Borromean windows of AAAAB and its parts, in Yukawa wells

Particles move in the three-dimensional continuum at zero total momentum, with H = Σkᵢpᵢ² + gΣxᵢⱼ v(rᵢⱼ), p = −i∇ and v(r) = −exp(−r)/r. Here k = ħ²/2m is 1 for A and 1/2 for B, and x is 0.67 for AA and 1 for AB. Like particles are bosons. For AAA, AAB, AAAA, AAAB and AAAAB, numbered as written, bound the critical g above which H has negative spectrum. Which can be bound while none of their parts is?

Bounds are rounded outwards (lower ones down, upper ones up), which can only narrow a proved window. The table's ratios come from the printed bounds, and are also rounded outwards.

Counting nodes at zero energy shows that p² + gv first binds at g₀ ∈ [1.6798, 1.6799]. So a pair binds at g₀(kᵢ + kⱼ)/x, which is in [5.014, 5.015] for AA and [2.519, 2.520] for AB.
If the kinetic energy T is at least Σaᵢⱼpᵢⱼ², with each pᵢⱼ conjugate to rᵢⱼ, then H ≥ 0 for g ≤ g₀ min(a/x). The naive shares (kᵢ + kⱼ)/(number of bodies − 1) drop each pair's overall motion, and Hall and Post's (kᵢ + kⱼ)(mᵢ + mⱼ)/Σm do not. Better still, take a simplex with squared edges Dᵢⱼ, put (Dⱼₗ − Dᵢₗ)/2Dᵢⱼ of each spectator's pₗ into pᵢⱼ, match T whenever pᵢ = −pⱼ and the rest vanish, and tune D until a is nearly proportional to x. Shares and their equations are exact rationals, used unrounded, and decimals of a/x are rounded down. In the other direction, a trial state has negative energy above g = ⟨T⟩/⟨−Σxv⟩.

AAA. For AA, the naive a/x = 1.492 gives 2.506, and Hall and Post's 1.990 gives 3.342. A Gaussian with ⟨r²⟩ ≈ 4.05 has ⟨T⟩ ≤ 2.224 and ⟨Σxv⟩ ≤ −0.4122, so its energy is negative from g = 5.396.

AAB. For AA and AB, the naive a/x = (1.492, 3/4) gives 1.259, and Hall and Post's (1.492, 9/8) gives 1.889. Edges D₁₂ = 41 and D₁₃ = 29 give p₁₂ = (p₁ − p₂)/2 and p₁₃ = (p₁ − p₃)/2 − (6/29)p₂. Matching needs
a₁₂ + 0.9994 a₁₃ ≈ 2
(1/4) a₁₂ + 1.0859 a₁₃ ≈ 1.5
so T ≈ 0.8046 p₁₂² + 1.196 (p₁₃² + p₂₃²). Now a/x ≥ (1.200, 1.196), and nothing binds up to 2.009. A Gaussian with ⟨r²⟩ ≈ (5.32, 3.79) has ⟨T⟩ ≤ 1.761 and ⟨Σxv⟩ ≤ −0.5419, so its energy is negative from g = 3.250.

AAAA. For AA, the naive a/x = 0.9950 gives 1.671, and Hall and Post's 1.492 gives 2.506. A Gaussian with ⟨r²⟩ ≈ 4.05 has ⟨T⟩ ≤ 3.336 and ⟨Σxv⟩ ≤ −0.8244, so its energy is negative from g = 4.047.

AAAB. For AA and AB, the naive a/x = (0.9950, 1/2) gives 0.839, and Hall and Post's (1.194, 9/10) gives 1.511. Edges D₁₂ = 34 and D₁₄ = 24 give p₁₂ = (p₁ − p₂)/2 and p₁₄ = (p₁ − p₄)/2 − (5/24)(p₂ + p₃). Matching needs
(3/2) a₁₂ + (289/288) a₁₄ = 2
(1/2) a₁₂ + (337/288) a₁₄ = 3/2
so T = (481/722) (p₁₂² + p₁₃² + p₂₃²) + (360/361) (p₁₄² + p₂₄² + p₃₄²). Now a/x ≥ (0.9943, 0.9972), and nothing binds up to 1.670. A Gaussian with ⟨r²⟩ ≈ (5.08, 3.62) has ⟨T⟩ ≤ 2.742 and ⟨Σxv⟩ ≤ −1.013, so its energy is negative from g = 2.707.

AAAAB. For AA and AB, the naive a/x = (0.7462, 3/8) gives 0.629, and Hall and Post's (0.9950, 3/4) gives 1.259. Edges D₁₂ = 17 and D₁₅ = 12 give p₁₂ = (p₁ − p₂)/2 and p₁₅ = (p₁ − p₅)/2 − (5/24)(p₂ + p₃ + p₄). Matching needs
2 a₁₂ + (289/288) a₁₅ = 2
(3/4) a₁₂ + (241/192) a₁₅ = 3/2
so T = (386/675) (p₁₂² + p₁₃² + p₁₄² + p₂₃² + p₂₄² + p₃₄²) + (64/75) (p₁₅² + p₂₅² + p₃₅² + p₄₅²). Now a/x ≥ (0.8535, 0.8533), and nothing binds up to 1.433. A Gaussian with ⟨r²⟩ ≈ (4.92, 3.51) has ⟨T⟩ ≤ 3.757 and ⟨Σxv⟩ ≤ −1.620, so its energy is negative from g = 2.320.

Sums of correlated Gaussians (their number and time in brackets) give upper bounds. The last column is the critical g relative to the g at which one of the cluster's pairs first binds, so it is at most 1.
cluster | critical g ≥ | ≤, small basis | ≤, large basis | ratio
AAA | 3.342 | 4.077 (8, 0.2 s) | 4.060 (32, 3.0 s) | [0.666, 0.810]
AAB | 2.009 | 2.408 (8, 0.2 s) | 2.371 (32, 1.0 s) | [0.797, 0.942]
AAAA | 2.506 | 3.297 (6, 0.9 s) | 3.279 (28, 21 s) | [0.499, 0.654]
AAAB | 1.670 | 2.175 (6, 0.2 s) | 2.136 (28, 4.9 s) | [0.662, 0.848]
AAAAB | 1.433 | 1.935 (6, 1.6 s) | 1.912 (28, 39 s) | [0.568, 0.760]
AAA is bound with no bound part for 4.060 < g ≤ 5.014. AAB is bound with no bound part for 2.371 < g ≤ 2.519. AAAA is bound with no bound part for 3.279 < g ≤ 3.342. AAAB has negative spectrum before any pair does, but AAB is only excluded up to 2.009, so which of them binds first is undecided. AAAAB has negative spectrum before any pair does, but AAAB is only excluded up to 1.670, so which of them binds first is undecided.